Weighted clusters for the spin-1 bilinear-biquadratic model on the ruby lattice with centred squares, J = (−1, −1, −1), b = 2

Spins 1 sit on the infinite ruby lattice with centred squares. Its 2D cell has nine sites (A1 to A6, B1 to B3), and A4(0,1) is A4 shifted by (0,1) cells. Each cell's 24 bonds form three symmetry classes:
class 1, J₁ = −1: A1–A3, A1–A5, A2–A4, A2–A6, A3–A5, A4–A6 (making triangles)
class 2, J₂ = −1: A1–A2, A1–A4(0,1), A2–A3(−1,0), A3–A6(0,1), A4–A5(−1,0), A5–A6 (making hexagons)
class 3, J₃ = −1: A1–B1, A1–B2, A2–B1, A2–B3(−1,0), A3–B2, A3–B3, A4–B2(0,−1), A4–B3(−1,0), A5–B1, A5–B3, A6–B1, A6–B2(0,−1) (spokes, making a connected net)
H = Σ J [Sᵢ·Sⱼ + b (Sᵢ·Sⱼ)²] counts each bond once, with b = 2 and ħ = 1. Bound the ground-state energy per site, e.

Bounds are rounded outwards (lower ones down, upper ones up), and a tiny safety margin can shift even round values. Gaps and percentages come from the printed numbers.

Let c₁, c₂, c₃ be the means of ⟨S·S⟩ over each class and q₁, q₂, q₃ those of ⟨(S·S)²⟩ over each class. Then e = −(2/3)c₁ − (2/3)c₂ − (4/3)c₃ − (4/3)q₁ − (4/3)q₂ − (8/3)q₃. One bond has S·S = −2, −1, 1 at total spin 0, 1, 2, with levels −6, −1, −3. Term by term, e ≥ −(8/3) × 6 = −16.0000.

Any state bounds e from above. These repeat a unit along the given cell vectors, perhaps with commuting or disjoint gates on top, so that interval arithmetic can evaluate them on the infinite lattice.
optimized unit | repeated by | e ≤
nine unentangled spins | (1,0) (0,1) | −10.6666
two 10-site and one 7-site cluster | (1,1) (1,−2) | −10.9355
one 10-site and one 8-site cluster joined by four 3-site gates | (1,0) (1,−2) | −11.0333

For Anderson's cluster bound, spread one cell's total couplings, −6 for c₁, −6 for c₂, −12 for c₃, −12 for q₁, −12 for q₂ and −24 for q₃, over the matching terms in a cluster, to make an operator W. Averaged over its symmetry copies, ⟨W⟩ = 9e in the ground state, so e ≥ λ/9 for its lowest eigenvalue λ. The weights can be tuned, and other terms added with weights that cancel over equivalent places, since neither changes that average. These are five of 38 clusters tried with tuned weights, each the best trade-off of bound and simplicity in its size range, except IV, picked as a weaker contrast:
I, B1 with its four neighbours: B1, A1, A2, A5, A6
II, a class-3 bond with four of its six neighbours: A1, B1, A5, A2, A3, B2
III, A1 with its six neighbours and one further site: A1, A3, A5, B3, B1, B2, A2, A4(0,1)
IV, a square with four of its eleven neighbours: A1, A2, A6, A5, B2, B3, B2(0,−1), B3(−1,0)
V, A1 with its six neighbours and three further sites: A1, A3, A5, B3, B1, B2, A2, A4(0,1), A6, A6(0,1)

The table has certified lower bounds on e, with the number of free weights in brackets. The gap is from a row's best bound to the best trial state's energy, relative to 3.9222, that state's depth below the infinite-temperature energy −64/9.
cluster | sites | bonds by class | equal weights | tuned weights | added pair terms | added four-site terms | gap | seconds
I | 5 | 2+2+4 | −11.8407 | none free | none free | none free | 21% | 0.1
II | 6 | 3+1+5 | −12.1266 | −11.7516 (12) | −11.7451 (14) | −11.7450 (21) | 18% | 0.7
III | 8 | 3+2+8 | −11.6897 | −11.5163 (8) | −11.5118 (12) | −11.5117 (27) | 12% | 3
IV | 8 | 2+2+4 | −12.1969 | none free | none free | none free | 30% | 0.1
V | 10 | 5+4+10 | −11.5571 | −11.3968 (14) | −11.3595 (26) | not run | 8.3% | 42
On V, tuned weights close 31% of the gap from −11.5571 and added pair terms 7.1%. The 6 sites of II beat the 8 of IV by 0.4519.

Number the sites of III from 1 to 8. Each row's terms share its weight evenly.
for | terms | equal weight | mean in a ground state of that W | tuned weight
c₁ | 1–2, 1–3 | −4 | −0.261 | −12.9
c₁ | 2–3 | −2 | −0.385 | 6.9
c₂ | 1–7, 1–8 | −6 | −0.529 | −6
c₃ | 1–5, 1–6 | −3 | −0.177 | −9.6
c₃ | 2–4, 3–4 | −3 | −0.616 | −3.9
c₃ | 2–6, 3–5 | −3 | −0.453 | −6.7
c₃ | 5–7, 6–8 | −3 | −0.820 | 8.2
q₁ | 1–2, 1–3 | −8 | 2.187 | −18.7
q₁ | 2–3 | −4 | 2.362 | 6.7
q₂ | 1–7, 1–8 | −12 | 2.486 | −12
q₃ | 1–5, 1–6 | −6 | 2.148 | −18.3
q₃ | 2–4, 3–4 | −6 | 2.603 | −5
q₃ | 2–6, 3–5 | −6 | 2.384 | −7.4
q₃ | 5–7, 6–8 | −6 | 2.801 | 6.7
Equal weights let q₃ be 2.148 on 1–5 but 2.801 on the equivalent 5–7. Tuning gives these two terms the weights −9.2 and 3.4, and both means become 2.415 in a mixture of the tuned W's lowest states. For total Sᶻ = 0, 1, 2, 3, 4, W's lowest levels are −103.6540, −103.6540, −103.2637, −101.9369, −100.1368, and no other sector goes below the least of them. With these rounded weights, interval Cholesky factorization proves W ≥ −103.6540, so e ≥ −11.5172. The table's −11.5163 comes from a separate certificate, with the weights tuned to seven decimals.

That optimum still tells apart operators that the lattice makes equivalent. Added terms equalize the set below, the best of up to four tried, using one of the four further free weights.
added terms | mean beforehand | weight
(S·S)² on 1–4 | 2.052 | −1.3
(S·S)² on 2–5, 3–6 | 2.119 | 1.3
The 14 earlier weights are now −3.6, −2.4, −6, −11.7, 1.9, −11.1, 8.9, −9.1, −2.9, −12, −20.2, 1.1, −12.3, 7.4. With this rounding, W ≥ −103.6135, so e ≥ −11.5127, a gain of 0.0045. The table's −11.5118 comes from a separate certificate, with all twelve free weights tuned to seven decimals.

The best lower bound is the table's entry for V with added pair terms, whose certificate isn't printed. So −11.3595 ≤ e ≤ −11.0333, which is 0.3667 to 0.6929 below the unentangled state's −10.6666. Diagonalizing 9 sites with periods (1,0) (0,1) gives an uncertified −11.3520.
uncertified mean | optimum of cluster V | best trial state | difference × coefficient in e
c₁ | −0.2804 | −0.1892 | −0.0608
c₂ | −0.2898 | −0.1420 | −0.0985
c₃ | −0.3123 | −0.2915 | −0.0277
q₁ | 2.2536 | 2.1503 | 0.1377
q₂ | 2.2764 | 2.0795 | 0.2625
q₃ | 2.2935 | 2.2512 | 0.1128
The last column adds up to 0.3260, which differs from cluster V's gap of 0.3262 owing to rounding.

Retuning cluster III, without added terms, at other values of b gives these bounds, beside some of its uncertified means:
b | e ≥ | q₁ | q₂ | q₃
0.5 | −4.0001 | 1.00 | 1.00 | 1.00
1 | −5.3334 | 1.79 | 1.79 | 1.79
1.5 | −8.4110 | 2.26 | 2.27 | 2.38
2.5 | −14.6316 | 2.24 | 2.25 | 2.43
3 | −17.7515 | 2.23 | 2.24 | 2.44
4 | −23.9980 | 2.22 | 2.24 | 2.46
Used as a trial state at another b, the original ground state has energy e + (−(2/3)q₁ − (2/3)q₂ − (4/3)q₃)(b − 2), which can't be below that row's bound. Since e ≤ −11.0333, b = 4 gives (2/3)q₁ + (2/3)q₂ + (4/3)q₃ ≤ (−23.9980 + 11.0333)/(−2) ≤ 6.483 and b = 1 gives (2/3)q₁ + (2/3)q₂ + (4/3)q₃ ≥ (−5.3334 + 11.0333)/1 ≥ 5.699.